Ising square-lattice fragment of six spins with a staggered mode

With Pauli matrices X, Y, Z, and no cut-off on the quanta, whose energy is the unit,
H = h + a†a + gV(a + a†), g = 0.4,
h = 0.25(X₁ + X₂ + X₃ + X₄ + X₅ + X₆) − 0.5(Z₁Z₂ + Z₂Z₃ + Z₂Z₆ + Z₃Z₄ + Z₄Z₅ + Z₄Z₆),
V = Z₁ − Z₂ + Z₃ − Z₄ + Z₅ + Z₆.
Enclose the lowest energy E.

Bounds are rounded outwards (lower ones down, upper ones up). Gaps come from the printed numbers.

h has the lowest level −3.228. With |A|² = A†A, dropping |a + gV|² leaves h − 0.16V² ≥ −3.887, where
V² = 6 − 2(Z₁Z₂ − Z₁Z₃ + Z₁Z₄ − Z₁Z₅ − Z₁Z₆ + Z₂Z₃ − Z₂Z₄ + Z₂Z₅ + Z₂Z₆ + Z₃Z₄ − Z₃Z₅ − Z₃Z₆ + Z₄Z₅ + Z₄Z₆ − Z₅Z₆).
The bound ignores the commutators
C = [h, V] = −0.5i(Y₁ − Y₂ + Y₃ − Y₄ + Y₅ + Y₆),
D = [V, C] = −X₁ − X₂ − X₃ − X₄ − X₅ − X₆,
C†C = 1.5 − 0.5(Y₁Y₂ − Y₁Y₃ + Y₁Y₄ − Y₁Y₅ − Y₁Y₆ + Y₂Y₃ − Y₂Y₄ + Y₂Y₅ + Y₂Y₆ + Y₃Y₄ − Y₃Y₅ − Y₃Y₆ + Y₄Y₅ + Y₄Y₆ − Y₅Y₆).

Eigenstates have ⟨[H, Va]⟩ = ⟨(C − V)a − gV²⟩ = 0. Adding cg times this and its adjoint turns the square into |a + g(1 − c)V − gcC|², and leaves h − g²[(1 + c²)V² − c(1 − c)D + c²C†C]. Its lowest level, a lower bound on E for any c, is at least −3.878 at c = 0.03, −3.874 at 0.05, −3.869 at 0.1, −3.871 at 0.15 and −3.880 at 0.2 (near the best of eleven values tried, 10 ms in all). For c = 0.1 the operator is
h − 0.1616V² + 0.0144D − 0.0016C†C = −0.972 + 0.2356(X₁ + X₂ + X₃ + X₄ + X₅ + X₆) + 0.0008(Y₁Y₂ − Y₁Y₃ + Y₁Y₄ − Y₁Y₅ − Y₁Y₆ + Y₂Y₃ − Y₂Y₄ + Y₂Y₅ + Y₂Y₆ + Y₃Y₄ − Y₃Y₅ − Y₃Y₆ + Y₄Y₅ + Y₄Y₆ − Y₅Y₆) − 0.1768(Z₁Z₂ + Z₂Z₃ + Z₂Z₆ + Z₃Z₄ + Z₄Z₅ + Z₄Z₆) − 0.3232(Z₁Z₃ − Z₁Z₄ + Z₁Z₅ + Z₁Z₆ + Z₂Z₄ − Z₂Z₅ + Z₃Z₅ + Z₃Z₆ + Z₅Z₆).

The adiabatic bound works with the coordinate q = (a + a†)/2 instead. The zero-point energy of an oscillator of frequency κ gives a†a ≥ (1 − κ²)q² − (1 − κ)/2, and what is left can be minimized at each q. The lowest level of h + 0.8qV is concave in q, so it lies above its chords, and its slope is at most 4.8 in size. At q = 0, ±0.4, …, ±2.8 it is at least −3.228, −3.818, −4.447, −5.11, −5.865, −7.052, −8.762, −10.607. With κ = 0.3 the worst piece is −3.121 − 1.6575q + 0.91q² − 0.35, at q ≈ 0.911, so E ≥ −4.226. A finer and wider grid gives −4.222 at κ = 0.3, and a coherent state at q = 0.8 gives E ≤ −3.806.

Ritz gives −3.626 with 1 quantum, −3.763 with 2, −3.8227 with 4 and −3.82881 with 8. From below, E ≥ x if every 64×64 pivot Fₙ = h + n − x − (n + 1)g²VFₙ₊₁⁻¹V is positive, where a completed square shows Fₙ ≥ n/2 for large n. With that and Ritz at 32 quanta, E is in [−3.8289779, −3.8289778] (0.1 s). Relative to the shift from h's level (≈ 0.601) the gaps are 9.7% (square), 6.7% (commutator) and 65% (adiabatic).

uncertified means | h | V² | D | C†C
lowest level at c = 0 | −3.03 | 5.37 | 2.03 | 1.38
at c = 0.1 | −3.04 | 5.28 | 1.92 | 1.39
Ritz state, with ⟨a†a⟩ ≈ 0.69 | −3.10 | 4.69 | 1.53 | 1.56

As g varies, with the lower bounds on the left:
g | square | commutator (c) | adiabatic (κ) | E | coherent state
0.1 | −3.265 | −3.264 (0.15) | −3.414 (0.82) | [−3.261, −3.260] | −3.256
0.2 | −3.377 | −3.373 (0.1) | −3.634 (0.65) | [−3.364, −3.363] | −3.355
0.3 | −3.573 | −3.565 (0.1) | −3.897 (0.45) | [−3.547, −3.546] | −3.534
0.4 | −3.887 | −3.869 (0.1) | −4.222 (0.3) | [−3.829, −3.828] | −3.806
0.6 | −10.035 | −10.034 (0.01) | −10.518 (0) | [−10.020, −10.019] | −10.009
0.8 | −20.075 | −20.075 (0) | −20.569 (0) | [−20.069, −20.068] | −20.066